Quantum bond vibrations in the dication of hexatriene, C₆H₈²⁺

In a Su–Schrieffer–Heeger model without Coulomb terms, 4 π electrons in all, each of spin ½, move on 6 carbon atoms, bonded along 1–2–3–4–5–6. The one-electron matrix h has −t on each of the 5 bonds, and each t is the coordinate of its own untruncated oscillator, with the potential (t − 1)²/κ and the quantum ω. In units of an unstrained bond's hopping, κ = 0.4 and ω = 0.2. Enclose the ground energy E, counted from the free oscillators' zero-point energy.

Bounds are rounded outwards (lower ones down, upper ones up), and both terms of a bond's energy are rounded so as to lower it. The tables' gaps come from the printed numbers.

At t = 1, det(x + h) = (x³ + x² − 2x − 1)(x³ − x² − 2x + 1). The occupied Hückel levels are −1.802, −1.247, which give −6.098. A Lewis structure that doubles 1–2, 3–4, at t = 1.4, gives E ≤ −2·2.4 = −4.8.

At any geometry the electrons' energy is at least −tr|X| − 2μ, with X = h − μ, and tr|X| ≤ tr(A + XA⁻¹X)/2 for every matrix A > 0. That is quadratic in the t's, so H lies above a set of softened harmonic oscillators. For μ = 0 and a diagonal A, each atom adds −A/2. A bond gains −ct², with c the mean of 1/A on its two atoms, and its ground energy is −c/(1 − κc) + (ω/2)(√(1 − κc) − 1).
A = 1.7, as in McClelland's bound, gives E ≥ −6·0.85 − 5(0.7693 + 0.0126) = −9.0095. Better, take A = 1.4 on the two atoms with one bond and 1.8 on the four atoms with two bonds:
two bonds of type 1–2: c = 40/63, 1 − κc = 47/63, energy −0.8511 − 0.0137
three bonds of type 2–2: c = 5/9, 1 − κc = 7/9, energy −0.7143 − 0.0119
So E ≥ −(2·1.4 + 4·1.8)/2 − 2·0.8648 − 3·0.7262 = −8.9082.

From above, relaxing the bonds to t = 1 + κp, with p the bond order, moves the levels to −2.23, −1.58, at an elastic cost of 0.765. From the unrounded levels, that determinant gives E ≤ −6.860, and mixing in states with one phonon and one electron–hole pair gives E ≤ −6.887 (9 ms). The unrounded levels' HOMO–LUMO gap goes from 0.802 to 1.067. The tables give upper minus lower bound relative to the upper bound's gain over Hückel, here 0.789. The choice A = |X|, with μ at the Fermi level, makes the inequality exact at one geometry. At the relaxed one its diagonal is 1.37, 1.77, 1.73, 1.73, 1.77, 1.37. The first two rows are worked above, and each later bound is a separate certificate with a full matrix A.
A | E ≥ | gap
a number | −9.0095 | 269%
by number of bonds | −8.9082 | 256%
|X| with every t ≈ 1.24 | −6.983 | 12%
|X| at the relaxed geometry | −6.969 | 10%
optimized (30 ms) | −6.966 | 10%

At the relaxed geometry the comparison potential touches the true one and is convex, so for classical nuclei that geometry is the global minimum (to 10⁻⁶ in energy). The optimized A leaves frequencies of 0.75, 0.76, 0.79, 0.82, 0.85 times ω. Against the determinant it loses 0.106, 2.1% of that in the potential's minimum and 97.9% in zero-point energy, while the phonon admixture gains 0.027. Uncertified:
bonds | Hückel p | relaxed t | mean t in the lower bound
1–2, 5–6 | 0.63 | 1.25 | 1.25
2–3, 4–5 | 0.68 | 1.28 | 1.27
3–4 | 0.44 | 1.16 | 1.17

one change | range of relaxed t | E ≥, relaxed A | E ≥, optimized A | E ≤ | gap
ω = 0.03 | as above | −6.877 | −6.877 | −6.865 | 1.6%
ω = 0.3 | as above | −7.023 | −7.017 | −6.898 | 15%
ω = 0.5 | as above | −7.130 | −7.116 | −6.917 | 24%
ω = 1 | as above | −7.400 | −7.350 | −6.952 | 47%
κ = 0.1 | 1.04 to 1.07 | −6.318 | −6.318 | −6.295 | 12%
κ = 0.2 | 1.08 to 1.14 | −6.536 | −6.536 | −6.493 | 11%
κ = 0.3 | 1.12 to 1.21 | −6.753 | −6.752 | −6.690 | 10%
κ = 1.2 | 1.42 to 1.84 | −8.674 | −8.659 | −8.457 | 8.6%
κ = 1.5 | 1.50 to 2.06 | unstable | −9.292 | −9.046 | 8.3%